A particle in a polyiamond of 18 triangles

·· ·· ·· ▲A ·· ··
▲B ▼C ▲D ▼E ▲F ▼G
▼H ▲I ▼J ▲K ▼L ▲M
▲N ▼O ▲P ▼Q ▲R ··

These equilateral triangles of side 1 are joined along their common edges. Bound the lowest eigenvalue λ₁ of the continuum −∇² with hard walls. Then enclose the next levels.

Bounds are rounded outwards (lower ones down, upper ones up), and the tabulated levels μ are rounded down. Gaps and ratios come from the printed bounds.

The area is 9√3/2, so Faber–Krahn gives λ₁ ≥ 2.331. Along the three lattice directions, chord lengths ℓ are at most (4, 3, 3) in D, E, I, J and O; (3, 3, 3) in F, K, L, P and Q; (3, 3, 2) in B, C and H. Each chord costs at least π²/ℓ², |∇ψ|² is 2/3 of the three squared derivatives' sum, and no triangle, listed or not, has a smaller Σ1/ℓ² than the first, so λ₁ ≥ (2π²/3)(1/16 + 1/9 + 1/9) ≥ 1.873.

Crouzeix–Raviart functions are linear on each triangle and match only at edge midpoints. Their lowest level μ obeys μu = 16u − 4s, where s sums u over the other edges of an edge's two triangles. By Collatz–Wielandt, the largest s/u for any positive u on the 20 inner edges bounds μ from below:

edge | u | s | s/u ≤
AE | 39 | 70 + 62 = 132 | 3.385
BC | 21 | 20 + 52 = 72 | 3.429
BH | 20 | 21 + 47 = 68 | 3.400
CD | 52 | 21 + 70 + 87 = 178 | 3.424
DE | 70 | 39 + 52 + 87 + 62 = 240 | 3.429
DJ | 87 | 52 + 70 + 83 + 94 = 299 | 3.437
EF | 62 | 39 + 70 + 37 + 65 = 211 | 3.404
FG | 37 | 62 + 65 = 127 | 3.433
FL | 65 | 62 + 37 + 80 + 43 = 222 | 3.416
HI | 47 | 20 + 83 + 57 = 160 | 3.405
IJ | 83 | 87 + 47 + 57 + 94 = 285 | 3.434
IO | 57 | 47 + 83 + 28 + 37 = 195 | 3.422
JK | 94 | 87 + 83 + 80 + 73 = 323 | 3.437
KL | 80 | 65 + 94 + 73 + 43 = 275 | 3.438
KQ | 73 | 94 + 80 + 42 + 34 = 250 | 3.425
LM | 43 | 65 + 80 = 145 | 3.373
NO | 28 | 57 + 37 = 94 | 3.358
OP | 37 | 57 + 28 + 42 = 127 | 3.433
PQ | 42 | 73 + 37 + 34 = 144 | 3.429
QR | 34 | 73 + 42 = 115 | 3.383

So μ ≥ 16 − 4×55/16 = 9/4, from KL. Liu's bound 1/λ₁ ≤ 1/μ + (0.1893h)² allows for what such functions miss on triangles of side h. With h = 1 it gives λ₁ ≥ 2.082. From above, take a continuous piecewise linear ψ with these values on the lattice with h = 1/2, where dots lie on the wall:

                 ·
               ·   ·
     ·   ·   ·   4   ·   ·   ·
   ·   6  10  12   9   4   ·
 ·   6  14  18  17  10   ·
   ·  10  18  19  13   5   ·
     ·  11  16  12   ·   ·   ·
   ·   4   8   8   4   ·
 ·   ·   ·   ·   ·   ·   ·

With Σψ² = 2998 and Σψψ′ = 7351 over neighbouring pairs, λ₁ ≤ 32(8994 − 7351)/(8994 + 7351) ≤ 3.217. On finer meshes, the same two methods give:

h | edges | μ | lower | upper | gap/upper | time
1/2 | 94 | 2.6809 | 2.618 | 3.209 | 18% | 7 ms
1/4 | 404 | 2.813 | 2.795 | 2.993 | 6.6% | 10 ms
1/8 | 1672 | 2.861 | 2.856 | 2.927 | 2.4% | 30 ms
1/16 | 6800 | 2.8794 | 2.878 | 2.904 | 0.90% | 0.3 s (also bounding λ₂ to λ₉)

The finest mesh also proves λ₂ ≥ ρ = 6.57. For a normalized trial state u of energy Λ < ρ and a field σ with div σ = −Λu, let η² = ∫|σ − ∇u|². Lehmann–Goerisch gives 1/λ₁ ≤ 1/Λ + ρη²/(Λ²(ρ − Λ)).

degree | triangles | η² | lower | upper Λ | gap/upper | time
2 | 72 | 0.044 | 2.845 | 2.923 | 2.7% | 9 ms
4 | 72 | 0.0103 | 2.879 | 2.898 | 0.66% | 10 ms
2 | 164, graded | 0.0071 | 2.884 | 2.8973 | 0.46% | 10 ms
4 | 256, graded | 5.0×10⁻⁵ | 2.890857 | 2.890947 | 0.0031% | 30 ms

With λ₆ ≥ 14 and five trial states of degree 4, the matrix form of the same bound gives:

level | Liu, h = 1/16 | lower | upper | upper over λ₁'s
2 | 6.576 | 6.59902 | 6.59917 | 2.28
3 | 7.494 | 7.52878 | 7.52928 | 2.60
4 | 11.72 | 11.7898 | 11.7920 | 4.08
5 | 12.81 | 12.8745 | 12.8769 | 4.45